Casimir inequalities for a spin-(½, 1, 2) Heisenberg strip with three sites, one square and one pendant spin per cell

Each cell n ∈ ℤ has spins aₙ, bₙ and cₙ of lengths ½, 1 and 2 (ħ = 1), and

H = Σₙ [aₙ·bₙ + aₙ·cₙ + cₙ·aₙ₊₂ + aₙ·aₙ₊₁].

Bound the ground-state energy per cell, e, in exact rationals by adding angular momenta.

Bounds and percentage ranges are rounded outwards (lower ends down, upper ends up), but a fraction's decimal after ≈ is rounded to the nearest. The gap and percentages come from the printed bounds.

Averaged over n, let x = ⟨aₙ·bₙ⟩, y = ⟨aₙ·cₙ + cₙ·aₙ₊₂⟩/2 and z = ⟨aₙ·aₙ₊₁⟩, so that e = x + 2y + z. A block here is two groups of spins, with one coupling inside each and one between them. The pairs in a group of total length A add up to [A(A + 1) − Σs(s + 1)]/2, and groups of lengths A ≥ B have a scalar product in [−B(A + 1), AB]. A block's lowest level, averaged over its images under the lattice's symmetries, is a linear inequality on the means, and a linear program combines these.

Single bonds give x ≥ −1, y ≥ −3/2 and z ≥ −3/4, so e ≥ −1 − 3 − 3/4 = −19/4 = −4.75.

Blocks of three spins:
- a₁·(b₁ + a₂) ≥ −½×(3/2 + 1), so x + z ≥ −5/4 (the last optimum had −7/4).
- a₃·(c₁ + c₃) ≥ −½×(4 + 1), so y ≥ −5/4 (was −3/2).
Then e = (x + z) + 2y ≥ −5/4 − 5/2 = −15/4 = −3.75. An optimal point is x = −3/4, y = −5/4, z = −1/2.

Blocks of four spins:
- a₃·(c₁ + b₃ + c₃) ≥ −½×(5 + 1), so x + 2y ≥ −3 (was −13/4).
- a₂·(a₁ + b₂ + a₃) ≥ −½×(2 + 1), so x + 2z ≥ −3/2 (was −7/4).
- a₃·(c₁ + a₂ + c₃) ≥ −½×(9/2 + 1), so 2y + z ≥ −11/4 (was −3).
Then e = (2/3)(x + 2y) + (1/3)(x + 2z) + (1/3)(2y + z) ≥ −2 − 1/2 − 11/12 = −41/12 ≈ −3.4167. An optimal point is x = −2/3, y = −7/6, z = −5/12.

Blocks of five spins:
- a₃·(c₁ + a₂ + b₃ + c₃) ≥ −½×(11/2 + 1), so x + 2y + z ≥ −13/4 (was −41/12).
Then e = (x + 2y + z) ≥ −13/4 = −3.25. An optimal point is x = −5/8, y = −9/8, z = −3/8. Such blocks of six gain nothing in x, y and z alone.

All two-group blocks of up to six among nine consecutive spins (ordered a₁, b₁, c₁, a₂, …), with 18 unknowns, stay at −13/4.

From above, take products of blocks in which two groups at full length are coupled to their least total spin. The projection theorem gives the moments, and a bond between blocks has their product. Periods of 1, 2 and 3 cells were searched.
- Single spins, repeated every two cells: point a₁, b₂, c₂ up and b₁, c₁, a₂ down. Then x = −1/2, y = −1 and z = −1/4, so e ≤ −11/4 = −2.75.
- Pairs: nothing lower was found.
- Up to five spins, repeated every two cells: couple b₁ + c₁ (spin 3) with a₁ to total spin 5/2, pointing up, so that ⟨a₁·b₁⟩ = −2/3, ⟨a₁·c₁⟩ = −4/3, ⟨bᶻ₁⟩ = 20/21, ⟨cᶻ₁⟩ = 40/21 and ⟨aᶻ₁⟩ = −5/14; likewise b₂ + c₂ with a₂, pointing down. Then x = −2/3, y = (−2×4/3 − 2×100/147)/4 = −148/147 and z = −25/196, so e ≤ −1651/588 ≈ −2.8078.

Numerically, weighted clusters of 8 spins certify e ≥ −3.229 (0.3 s for the best cluster tried), and a matrix-product state of bond dimension 32 certifies e ≤ −3.187 (3 s). The gap between the rational bounds −13/4 and −1651/588 is 0.442, about 14% of |e| ≈ 3.187. By the numerical bounds, the rational lower bound's own error is 4 to 15% of that gap.

The matrix-product state has x = −0.600, y = −1.175 and z = −0.237 (uncertified).

With coupling J on the z bonds, e = x + 2y + Jz. Other blocks then matter too:
- a₃·(c₁ + a₂ + b₃ + c₃ + a₄) ≥ −½×(6 + 1), so x + 2y + 2z ≥ −7/2.
- a₂·(a₁ + c₂ + a₃) ≥ −½×(3 + 1), so y + 2z ≥ −2.

J | optimal x, y, z | e ≥
0 to 2 | −1, −1, −1/4 | −3 − (1/4)J
2 to 4 | −1/2, −1, −1/2 | −5/2 − (1/2)J